Free energy of the Ising ferromagnet on the square lattice

The infinite square lattice has a site at each integer (x,y). Bonds join sites that differ by (1,0) or (0,1). Each site has a spin + or −, and δᵢⱼ is 1 for equal spins and 0 otherwise. The Boltzmann weight has a factor 2^δᵢⱼ for each bond. Up to a shift of the energy's zero, that is H = −ΣJσᵢσⱼ with βJ = 0.347. Bound κ = lim Z^(1/N), where Z sums these weights on a rectangle of N sites with free boundaries. The free energy per site is −kT ln κ.

Bounds are rounded outwards (lower ones down, upper ones up), and the gaps between them come from the printed numbers.

Let λₙ and μₙ be the growth factors of Z per row on an open strip and on a cylinder, with rows of n sites. Building Z column by column instead uses a matrix S that is symmetric, because the weights are mirror symmetric. It is also positive semidefinite, by Schur's product theorem, since the matrix of weights along a bond of a row is. Rayleigh's principle for S, with half of a strip as trial vector, gives κ^(n−m) ≥ λₙ/λₘ for any m < n, and tr Sⁿ gives κⁿ ≤ μₙ (Calkin–Wilf).

Each growth factor is the top eigenvalue of a transfer matrix T. Rows equivalent under spatial symmetry or exchanging + with − form one class. Entry (i, j) sums the weights of all rows of class j that can follow one of class i.

Strip of 1, on + alone: λ₁ = 3.
Strip of 2, on ++, +−: T = [10 4; 8 5], so λ₂ = (15 + 3√17)/2 ≈ 13.685.
Cylinder of 2, joined both ways round, on ++, +−: T = [20 4; 16 5], so μ₂ = (25 + √481)/2 ≈ 23.466.
Strip of 3, on +++, ++−, +−+: T = [36 24 6; 24 30 6; 24 24 9] has the characteristic factor x² − 66x + 216, so λ₃ = 33 + 3√97 ≈ 62.547.
Cylinder of 3, on +++, ++−: T = [72 36; 48 42], so μ₃ = 57 + 3√217 ≈ 101.19.
Strip of 4, on ++++, +++−, ++−+, ++−−, +−+−, +−−+: T = [136 80 40 32 8 16; 80 100 32 40 10 20; 80 64 50 40 10 20; 64 80 40 68 8 16; 64 80 40 32 17 16; 64 80 40 32 8 34] maps (35, 31, 29, 30, 27, 28) to (10024, 8858, 8264, 8584, 7747, 8008), so 8264/29 ≤ λ₄ ≤ 7747/27. Numerically, λ₄ ≈ 285.99.
Cylinder of 4, on ++++, +++−, ++−−, +−+−: T = [272 160 64 8; 160 164 80 10; 128 160 100 8; 128 160 64 17] maps (43, 34, 32, 30) to (19424, 15316, 14384, 13502), so 14384/32 ≤ μ₄ ≤ 19424/43. Numerically, μ₄ ≈ 450.97.
Strip of 5, on +++++, ++++−, +++−+, +++−−, ++−++, ++−+−, ++−−+, +−++−, +−+−+, +−−−+: T = [528 288 144 192 72 48 96 48 12 48; 288 360 96 240 48 60 96 60 12 72; 288 192 180 240 48 48 120 60 18 48; 192 240 120 408 48 60 120 48 12 48; 288 192 96 192 132 72 144 48 12 48; 192 240 96 240 72 90 96 60 18 48; 192 192 120 240 72 48 180 60 12 72; 192 240 120 192 48 60 120 102 12 48; 192 192 144 192 48 72 96 48 33 72; 192 288 96 192 48 48 144 48 18 132] maps (30, 26, 24, 25, 24, 22, 23, 22, 21, 23) to (38988, 34212, 31722, 32724, 31212, 29022, 29784, 28512, 27357, 30342), so 29784/23 ≤ λ₅ ≤ 31722/24. Numerically, λ₅ ≈ 1307.8.
Cylinder of 5, on +++++, ++++−, +++−−, ++−+−: T = [1056 720 480 120; 576 648 576 144; 384 576 744 132; 384 576 528 186] maps (32, 25, 23, 21) to (65352, 50904, 46572, 42738), so 46572/23 ≤ μ₅ ≤ 65352/32. Numerically, μ₅ ≈ 2035.7.
Cylinder of 6, on ++++++, +++++−, ++++−−, +++−+−, +++−−−, ++−++−, ++−+−−, +−+−+−: T = [4160 3264 1920 480 768 240 384 16; 2176 2640 2112 528 960 264 480 20; 1280 2112 2640 480 1344 240 528 16; 1280 2112 1920 660 1056 240 528 34; 1024 1920 2688 528 1680 192 480 20; 1280 2112 1920 480 768 420 672 16; 1024 1920 2112 528 960 336 660 20; 1024 1920 1536 816 960 192 480 65] maps (53, 41, 37, 34, 36, 33, 32, 30) to (490000, 378896, 342112, 311764, 333176, 305284, 296456, 275774), so 311764/34 ≤ μ₆ ≤ 296456/32. Numerically, μ₆ ≈ 9242.8.
Cylinder of 7, on +++++++, ++++++−, +++++−−, ++++−+−, ++++−−−, +++−++−, +++−+−−, ++−++−−, ++−+−+−: T = [16512 14784 8064 2016 5376 2016 2688 1344 336; 8448 11040 8064 2016 6528 2016 3264 1632 408; 4608 8064 9504 1728 9216 1728 3744 1872 360; 4608 8064 6912 2376 7488 1728 3744 1440 576; 3072 6528 9216 1872 12192 1440 3936 1536 384; 4608 8064 6912 1728 5760 2376 3744 2304 468; 3072 6528 7488 1872 7872 1872 4152 1968 492; 3072 6528 7488 1440 6144 2304 3936 3048 384; 3072 6528 5760 2304 6144 1872 3936 1536 762] maps (49, 38, 34, 31, 33, 30, 29, 28, 26) to (2069760, 1597008, 1435248, 1303704, 1382640, 1267416, 1215456, 1179168, 1101732), so 1382640/33 ≤ μ₇ ≤ 1101732/26. Numerically, μ₇ ≈ 42093.

Each eigenvalue lies between a Rayleigh quotient and the largest ratio (Tv)ᵢ/vᵢ of a positive vector (Collatz–Wielandt), and what follows uses those enclosures unrounded, or the exact values. The table skips some odd n, takes the best m, and gives the least gap so far in ln κ over the estimated entropy, Δ ≈ 0.52 per site.
n | m | κ ≥ | κ ≤ | gap/Δ | time
2 | 1 | 4.5615 | 4.8442 | 12% | <0.01 s
3 | 2 | 4.5705 | 4.6600 | 3.7% | <0.01 s
4 | 3 | 4.5723 | 4.6083 | 1.5% | <0.01 s
5 | 4 | 4.5728 | 4.5893 | 0.69% | <0.01 s
6 | 5 | 4.5729 | 4.5811 | 0.34% | <0.01 s
8 | 7 | 4.5730 | 4.5753 | 0.097% | <0.01 s
10 | 9 | 4.57302 | 4.57373 | 0.030% | 0.01 s
12 | 11 | 4.57302 | 4.57326 | 0.010% | 0.04 s
14 | 13 | 4.573021 | 4.573104 | 0.0035% | 0.1 s
16 | 15 | 4.573021 | 4.573052 | 0.0013% | 0.5 s

Altogether 1.5201740 ≤ ln κ ≤ 1.5201809. With all weights raised to the powers 1 ∓ 0.01, μ₁₆ gives κ ≤ 4.527942 and κ ≤ 4.618825. As ln κ is convex in that power, chords to κ ≥ 4.573021 bound its slope, the mean log weight per site: 0.9906 ≤ ⟨ln w⟩ ≤ 0.9967. So the entropy has 0.5234 ≤ ln κ − ⟨ln w⟩ ≤ 0.5296.